How strongly can electrons and light ions of charge 2 bind?

Electrons of charge −1 and principal masses 1, 1 and 5 neutralize ions of charge 2 and mass 50, in three dimensions, with Coulomb forces, in Hartree units. Both are fermions, whose numbers of flavours (spins and valleys, electrons first) are (2, 1), (2, 2), (4, 1), (4, 8) or (12, 2). We bound e, the least energy per ion over all numbers of particles.

The ratios of lower to upper bounds come from the printed numbers, and are rounded up.

Freeze one species, and let the other, with ν flavours and density ρ, move among them. By the Lieb–Thirring inequality its kinetic energy is at least K∫ρ^(5/3), with K = 0.3(6π²/(1.456ν))^(2/3)/m, where the geometric mean mass m is 1.71 for electrons and 50 for ions. Each step is rounded to the safe side.

Baxter's inequality bounds the whole Coulomb energy by −pΣ1/Dᵢ, Dᵢ being a moving particle's distance to the nearest frozen one, and p = 5 for electrons or 8 for ions. Add and subtract μ for each moving particle. Minimizing over ρ, the well (p/r − μ)₊ around each frozen particle costs at most w/√μ, with w = (π²/2)(0.6/K)^(3/2)p³. So e ≥ −2μ − w/√μ for electrons, and −μ − 2w/√μ for ions.

Flavours | (2, 1) | (2, 2) | (4, 1) | (4, 8) | (12, 2)
electrons move: K | 1.307 | 1.307 | 0.8234 | 0.8234 | 0.3958
w | 191.9 | 191.9 | 383.7 | 383.7 | 1152
best μ | 13.2 | 13.2 | 21.0 | 21.0 | 43.6
e ≥ | −79.3 | −79.3 | −126 | −126 | −262
ions move: K | 0.07095 | 0.04470 | 0.07095 | 0.01773 | 0.04470
w | 62136 | 124253 | 62136 | 497398 | 124253
best μ | 1570 | 2490 | 1570 | 6280 | 2490
e ≥ | −4707 | −7471 | −4707 | −18834 | −7471

Thomas–Fermi theory keeps the screening. By Teller's theorem its molecules lie above their separate atoms. For an atom of charge z, any screened potential zχ(br)/r with χ(0) = 1 gives E ≥ −1.6π(0.6/K)^(3/2)z^(5/2)I/√b − z²bJ/2, with I = ∫χ^(5/2)dy/√y and J = ∫χ′²dy. The best b turns that into −cz^(7/3)/K.

χ(y) | I, a Beta function | J | c ≤
(1 − y)², cut at 1 | B(1/2, 6) = 0.7388 | 4/3 | 2.376
(1 − y)⁸, cut at 1 | B(1/2, 21) = 0.3891 | 64/15 | 2.283
(1 + y)^(−2) | B(1/2, 9/2) = 0.8590 | 4/5 | 2.216
(1 + y)^(−5/2) | B(1/2, 23/4) = 0.7554 | 25/24 | 2.221

By the Lieb–Oxford inequality, exchange and correlation gain at most 1.64∫ρ^(4/3). A share x of the kinetic energy caps that at 1.64²/(4xK) for each moving particle (all for unit charge; moving ions have z = 1/2, and 16 times the energy). So e ≥ −a/(1 − x) − s/x, which at best is −(√a + √s)², with the atoms' a = 11.17/K and s = 1.3448/K for electrons, and 14.08/K and 10.7584/K for ions. Finally, split H = (T₁ + θV) + (T₂ + (1 − θ)V) to use both kinetic energies. Bounds −A and −B go with the coupling's square, so e ≥ −θ²A − (1 − θ)²B, or −AB/(A + B) at best.

Flavours | (2, 1) | (2, 2) | (4, 1) | (4, 8) | (12, 2)
electrons move: a | 8.547 | 8.547 | 13.57 | 13.57 | 28.23
s | 1.029 | 1.029 | 1.634 | 1.634 | 3.398
e ≥ | −15.6 | −15.6 | −24.7 | −24.7 | −51.3
ions move: a | 198.5 | 315.0 | 198.5 | 794.2 | 315.0
s | 151.7 | 240.7 | 151.7 | 606.8 | 240.7
e ≥ | −698 | −1107 | −698 | −2790 | −1107
electrons' θ, by Teller | 0.98 | 0.99 | 0.97 | 0.991 | 0.96
e ≥, both, by Baxter | −78.0 | −78.5 | −123 | −126 | −254
e ≥, both, by Teller | −15.3 | −15.4 | −23.9 | −24.5 | −49.1

From above, distant atoms with two electrons in one spherical 1s orbital and the direction-averaged reduced mass 150/113 give e ≤ −3.780. Fermi seas at ion density n give tn^(2/3) − un^(1/3), or −u²/(4t) at best.

Flavours | (2, 1) | (2, 2) | (4, 1) | (4, 8) | (12, 2)
t, kinetic | 5.422 | 5.389 | 3.450 | 3.382 | 1.672
u, exchange | 5.483 | 4.715 | 5.120 | 3.259 | 3.923
e ≤, seas | −1.38 | −1.03 | −1.89 | −0.785 | −2.30
best lower/best upper | 4.05 | 4.08 | 6.33 | 6.49 | 13.0

So the matter is stable, and its binding is known to within a factor that runs from 4.05 to 13.0.